Bounds from closed walks for the Hubbard model on the tetragonal lattice of chains at n = 1

Spin-½ electrons move on an infinite three-dimensional lattice. The bond vectors, in the lattice basis, are of two types:
  α (chains): (1,0,0), with t = 1
  β (between chains): (0,1,0), (0,0,1), with t = 0.3
Each site has six bonds.

  H = −Σ_bonds t T_ij + Σ_sites U d_i,

with T_ij = Σ_σ (c†_iσ c_jσ + h.c.), n_i = n_i↑ + n_i↓ and d_i = n_i↑ n_i↓. Here U = 10. There is n = 1 electron per site, and e is the ground-state energy per site. What do closed walks prove about e and ⟨d⟩?

Bounds are rounded outwards (lower ones down, upper ones up). Gaps come from the printed bounds, as does the percentage after “at least”, which is rounded down.

The Langer–Mattis bound. The lattice is bipartite, so averaging over particle–hole conjugation makes every ⟨n_iσ⟩ = ½. Then b_iσ = (2n_i,−σ − 1)c_iσ has {b, b†} = 1 and ⟨{c, b†}⟩ = 0, so c and b obey Pauli's principle as two orbitals would. Since d = (c†b + b†c)/4 + n_σ/2, H is quadratic in them apart from U/4 per site, and a level ε of the hopping matrix gives the block [[ε, 1.25], [1.25, 0]] for each spin. Filling the negative levels gives
  e ≥ 2.5 − avg √(ε² + 6.25),
where avg is the mean over that matrix's spectrum. The Fermi sea in a staggered magnetic field ±Δ has ⟨d_i⟩ = ¼ − m_i², m_i being its staggered shift of ⟨n_i↑⟩. With |U|m² ≥ 2Δm − Δ²/|U|,
  e ≤ 2.5 + Δ²/10 − avg √(ε² + Δ²).

The band is ε = −2 cos k₁ − 0.6 cos k₂ − 0.6 cos k₃. Let w count the walks of j steps to each site, weighted by the product of their t. Then Σw², averaged over the start, is M_2j = avg ε^2j.
  From the origin, by j:
    1: 1 on (−1,0,0), (1,0,0); 0.3 on (0,−1,0), (0,0,−1), (0,0,1), (0,1,0). Σw² = 2.36.
    2: 2.36 on (0,0,0); 1 on (−2,0,0), (2,0,0); 0.6 on (−1,−1,0), (−1,0,−1), (−1,0,1), (−1,1,0), (1,−1,0), (1,0,−1), (1,0,1), (1,1,0); 0.18 on (0,−1,−1), (0,−1,1), (0,1,−1), (0,1,1); 0.09 on (0,−2,0), (0,0,−2), (0,0,2), (0,2,0). Σw² = 10.6116.
    3: 4.08 on (−1,0,0), (1,0,0); 2.043 on 4 sites; 1 on (−3,0,0), (3,0,0); 0.9 on 8 sites; 0.54 on 8 sites; 0.27 on 8 sites; 0.081 on 8 sites; 0.027 on 4 sites. Σw² = 61.4396.
    4: 10.6116 on (0,0,0); 6.16 on (−2,0,0), (2,0,0); 4.572 on 8 sites; 2.3544 on 4 sites; 1.2096 on 4 sites; 1.2 on 8 sites; 1.08 on 8 sites; 1 on (−4,0,0), (4,0,0); 0.54 on 8 sites; 0.324 on 16 sites; 0.108 on 8 sites; 0.0486 on 4 sites; 0.0324 on 8 sites; 0.0081 on 4 sites. Σw² ≈ 410.72.
    5: 22.258 on (−1,0,0), (1,0,0); 14.103 on 4 sites; 8.6 on (−3,0,0), (3,0,0); 8.43 on 8 sites; 6.372 on 8 sites; 3.348 on 8 sites; 1.8 on 8 sites; 1.7415 on 8 sites; 1.5 on 8 sites; 1 on (−5,0,0), (5,0,0); 0.9 on 8 sites; 0.81 on 16 sites; 0.60075 on 4 sites; 0.27 on 8 sites; 0.243 on 8 sites; 0.162 on 16 sites; 0.0405 on 8 sites; 0.0243 on 8 sites; 0.01215 on 8 sites; 0.00243 on 4 sites. Σw² ≈ 3007.4.
Carried on to j = 6, this gives M_2 = 2.36, M_4 = 10.6116, M_6 = 61.4396, M_8 ≈ 410.72, M_10 ≈ 3007.4 and M_12 ≈ 23409. Numbers marked ≈ are rounded from exact fractions, which the later steps use.

In x = ε², the square root has negative even derivatives and positive odd ones. So Gauss's quadrature overestimates its mean, and Radau's, with an extra node at x = 0, underestimates it.
  One Gauss node, at M_2: e ≥ 2.5 − √(2.36 + 6.25) ≥ −0.4343.
  One Radau node, at M_4/M_2 ≈ 4.4964 with weight M_2²/M_4 ≈ 0.52486, and Δ = 4.8: 2.5 + 2.304 − (0.47514) × 4.8 − (0.52486)√(4.4964 + 23.04) gives e ≤ −0.2308.
More nodes are zeros of the orthogonal polynomials P_(j+1) = εP_j − a_j P_(j−1), with a_j = 2.36, 2521/1180, ≈2.7222, ≈2.5783, ≈2.5609, ≈2.4906. An equation with ≈ has rounded coefficients, and the nodes solve the exact one. Each sum is of weight × square root, and its bound is certified from unrounded values.
  Gauss, to M_6: x² − 7.2186x + 6.4243 ≈ 0 at 1.03972 and 6.17889; 0.74309 × 2.69995 + 0.25691 × 3.52546 ≈ 2.91203, so e ≥ −0.4121.
  Radau, to M_8, Δ = 4.8: x² − 9.7969x + 18.017 ≈ 0 at 2.45357 and 7.34329; 0.30572 × 4.80000 + 0.56001 × 5.04912 + 0.13427 × 5.51210 ≈ 5.03512, so e ≤ −0.2311.
  Gauss, to M_10: x³ − 12.358x² + 36.503x − 16.452 ≈ 0 at 0.54778, 3.70618 and 8.10380; 0.53527 × 2.60726 + 0.38641 × 3.15534 + 0.07832 × 3.78864 ≈ 2.91157, so e ≥ −0.4116.
  Radau, to M_12, Δ = 4.8: x³ − 14.848x² + 60.904x − 61.326 ≈ 0 at 1.50020, 4.75973 and 8.58844; 0.22370 × 4.80000 + 0.46934 × 4.95381 + 0.25606 × 5.27254 + 0.05090 × 5.62392 ≈ 5.03513, so e ≤ −0.2311.
Walks of 16, 24 or 32 steps give −0.4116 ≤ e ≤ −0.2311, in 0.1 s. By Radau's rule the lower formula is at most −0.4115.

Anderson's bound instead spreads one cell of H − μN over equivalent terms of an operator h on the sites 011 101 110 111 112 211, numbered from 1, and takes its lowest level over all particle numbers. Sites are named by position, so 100 is the site at (1,0,0). The best weights, at μ = 5, round to
  h = −(T_14 + T_46)/2 − 0.6(T_24 + T_34 + T_45)/3 + 1.52(d_1 + d_6)/2 + 8.48 d_4 − 0.76(n_1 + n_6)/2 − 4.24 n_4.
With 0, 1, 2, … electrons the lowest levels are about 0.00, −4.39, −5.09, −5.391, −5.410, −5.410, −5.410, −5.410, −5.410, −5.391, −5.09, −4.39, 0.00. The proved minimum gives e ≥ −5.4103 + 5 = −0.4103.
Below, U varies, and the best bounds' gap is relative to |upper bound|.
U | Langer–Mattis | cluster | upper bound | gap
2.5 | −0.8976 | −1.0693 | −0.7412 | 21%
5 | −0.6573 | −0.7497 | −0.4376 | 50%
10 | −0.4116 | −0.4103 | −0.2311 | 78%
20 | −0.2265 | −0.1941 | −0.1173 | 65%
40 | −0.1168 | −0.0913 | −0.0588 | 55%
The cluster is better at U = 10, 20 and 40. At large U the two formulas tend to −4.72/|U| and −2.36/|U|.

At U = 10, a matrix-product state of bond dimension 120 on independent rods improves the upper bound to −0.2624, so at least 17% of the gap between the two 32-step bounds lies on the upper side. Thus −0.4103 ≤ e ≤ −0.2624. The lower bound comes from the cluster, as worked above. Since e is concave in U with slope ⟨d⟩, the chord to U = 20 gives ⟨d⟩ ≥ (−0.1941 + 0.2624)/10 ≥ 0.006, and that to U = 5 gives ⟨d⟩ ≤ (−0.2624 + 0.6573)/5 ≤ 0.079. Uncertified, the lower formula's slope is 0.032, and the best trial state has 0.024.